Delsarte–Yudin bounds for 88 particles on the sphere S⁵ with the Coulomb repulsion 1/r

N = 88 classical particles lie on the unit sphere in ℝ⁶, and r is the chord between two. The energy E sums 1/r over all 3828 pairs, and E₀ is its minimum.

Bounds are rounded outwards (lower ones down, upper ones up). Gaps come from the printed bounds, and shares of the gap are rounded so that they add up.

With t = x·y = 1 − r²/2, a pair has f(t) = 1/(2 − 2t)^(1/2). The zonal polynomials of S⁵ are P₁ = t, P₂ = (6t² − 1)/5, P₃ = (8t³ − 3t)/5, P₄ = (80t⁴ − 48t² + 3)/35, P₅ = (24t⁵ − 20t³ + 3t)/7, P₆ = (112t⁶ − 120t⁴ + 30t² − 1)/21, P₇ = (128t⁷ − 168t⁵ + 60t³ − 5t)/15, … By the addition theorem, each structure factor S_k = 1 + (1/44) Σ_pairs P_k(t) is a sum of squares. For h = Σ c_k P_k,
E = 3872 c₀ − 44 h(1) + Σ_pairs (f − h) + 44 Σ_(k≥1) c_k S_k,
so E₀ ≥ 3872 c₀ − 44 h(1) if h ≤ f and c₁, c₂, … ≥ 0.

Where should h touch f? The uniform moments are ⟨t^j⟩ = 0, 1/6, 0, 1/16, 0, 1/32, 0, … If S₁ to S_m vanished, a particle's 87 partners would have Σ t^j = 88⟨t^j⟩ − 1 = −1, 41/3, −1, 9/2, −1, 7/4, −1, … up to j = m. Rule m, the Gauss or Radau quadrature for these sums, puts w partners at each root t of a polynomial. As f's derivatives are nonnegative, its Hermite interpolant there is an h ≤ f. Each has c_k ≥ 0, and proves E₀ ≥ 44 Σ w f. The last column is the rule's own 1 + Σ w P_(m+1)(t), which no real configuration can make negative. All entries are calculated from the unrounded t and w.
m | polynomial | t (w) | f(t) | lower bound | S_(m+1)
1 | 87t + 1 | −0.011 (87) | 0.7031 | 2691 | −16
2 | (t + 1)(129t − 19) | −1 (12.04), 0.147 (74.96) | 0.5000, 0.7657 | 2790.4 | −17
3 | 243t² + 15t − 38 | −0.428 (41.38), 0.366 (45.62) | 0.5918, 0.8879 | 2859.8 | −5.3
4 | (t + 1)(152t² − 23t − 19) | −1 (2.87), −0.286 (48.29), 0.437 (35.85) | 0.5000, 0.6236, 0.9426 | 2874.56 | −4.8
5 | 488t³ + 120t² − 153t − 15 | −0.654 (15.44), −0.094 (45.02), 0.501 (26.54) | 0.5499, 0.6761, 1.001 | 2882.45 | −0.66
6 | (t + 1)(460t³ + 72t² − 138t − 9) | −1 (0.47), −0.601 (17.81), −0.064 (43.29), 0.509 (25.44) | 0.5000, 0.5588, 0.6855, 1.009 | 2883.01 | 2.1
At m = 7, 110t⁴ + 350t³ + 39t² − 105t − 9 has a root outside (−1, 1). Rule 6 has S₈ = 3.9, S₉ = −1.0, S₁₀ = −0.013, S₁₁ = 1.2, S₁₂ = 1.7.

For an explicit h of degree 6, round the nodes to −1, −0.6, −0.6, −0.1, −0.1, 0.5, 0.5 (doubled where h is tangent). Calculated unrounded and shown to 5 decimals, f's divided differences are
order 0: 0.5, 0.55902, 0.55902, 0.6742, 0.6742, 1, 1
order 1: 0.14754, 0.17469, 0.23037, 0.30645, 0.543, 1
order 2: 0.06788, 0.11135, 0.15218, 0.39424, 0.76167
order 3: 0.0483, 0.08166, 0.22006, 0.61237
order 4: 0.03707, 0.12581, 0.35665
order 5: 0.05916, 0.20985
order 6: 0.10046
h = 0.5 + 0.14754(t + 1) + 0.06788(t + 1)(t + 0.6) + 0.0483(t + 1)(t + 0.6)² + 0.03707(t + 1)(t + 0.6)²(t + 0.1) + 0.05916(t + 1)(t + 0.6)²(t + 0.1)² + 0.10046(t + 1)(t + 0.6)²(t + 0.1)²(t − 0.5)
= 0.70702 + 0.35176t + 0.25512t² + 0.22124t³ + 0.26043t⁴ + 0.25003t⁵ + 0.10046t⁶
= 0.76896 + 0.48161 P₁ + 0.37421 P₂ + 0.2685 P₃ + 0.16103 P₄ + 0.07293 P₅ + 0.01884 P₆.
Here f − h = (t + 1)(t + 0.6)²(t + 0.1)²(t − 0.5)² f⁽⁷⁾(ξ)/5040 ≥ 0, h(1) = 2.1461 and E₀ ≥ 2882.9.

Rule 6 violates S₉ ≥ 0. Linear programs go further, with h ≤ f proved in interval arithmetic.
degree | k > 6 held at S_k ≈ 0 | nearest shells t (w) with w ≥ 0.01, uncertified | lower bound | next S_k ≤ −0.002 (k ≤ 22) | seconds
9 | 9 | −0.567 (17.57), −0.056 (42.4), 0.51 (25.25) | 2883.07 | S₁₀ = −0.89 | 0.06
10 | 9, 10 | −0.411 (12.5), −0.037 (39.18), 0.512 (24.93) | 2883.14 | – | 0.07

The best of 1000 numerical descents has, numerically, 3 kinds of site (48 + 24 + 16), with t from −1 to 0.576. Its verified energy gives 2883.14 ≤ E₀ ≤ 2884.19. Random positions average 2970.80, so the correlation energy (the amount that the upper bound saves) is 86.61. Relative to the correlation energy, the gap is 223% at degree 1, 108% at 2, 28% at 3, 11% at 4, 2.0% at 5, 1.4% at 6, 1.3% at 9 and 1.2% at 10.

Of the remaining gap of 1.05, Σ (f − h) supplies 37.2% (all shares are uncertified, and from unrounded values). Here the trial's pairs are assigned to the relaxed optimum's nearest shell in t:
r | partners, relaxed | partners, trial | share of gap
0.988 | 24.9 | 25.64 | 33.7%
1.440 | 39.2 | 41.45 | 2.2%
1.680 | 12.5 | 10.36 | 0.5%
1.836 | 10.2 | 9.27 | 0.8%
2.000 | 0.19 | 0.27 | under 0.1%
The S_k supply 62.8%. Forbidding P_k at degree 10 adds the last column to the relative gap. A 0 means zero within the solvers' tolerance.
k | c_k | relaxed S_k | trial S_k | share of gap | loss
1 | 0.483 | 0 | 0 | 0% | 788%
2 | 0.376 | 0 | 0 | 0% | 193%
3 | 0.272 | 0 | 0.0035 | 4.0% | 86%
4 | 0.165 | 0 | 0.023 | 16.2% | 24%
5 | 0.0762 | 0 | 0.038 | 12.3% | 8.0%
6 | 0.0203 | 0 | 0.33 | 28.6% | 0.26%
7 | 0 | 2.5 | 2.0 | 0% | 0
8 | 0 | 2.9 | 2.8 | 0% | 0
9 | 0.00329 | 0 | 0.011 | 0.2% | 0.15%
10 | 0.00298 | 0 | 0.12 | 1.5% | 0.089%

No slack term can exceed the gap, so a ground state has every r ≥ 0.33 (by interval bounds on the last f − h; the trial's least is 0.921) and S₁ ≤ 1.05/(44c₁) ≤ 0.050, or |Σx| ≤ 2.1.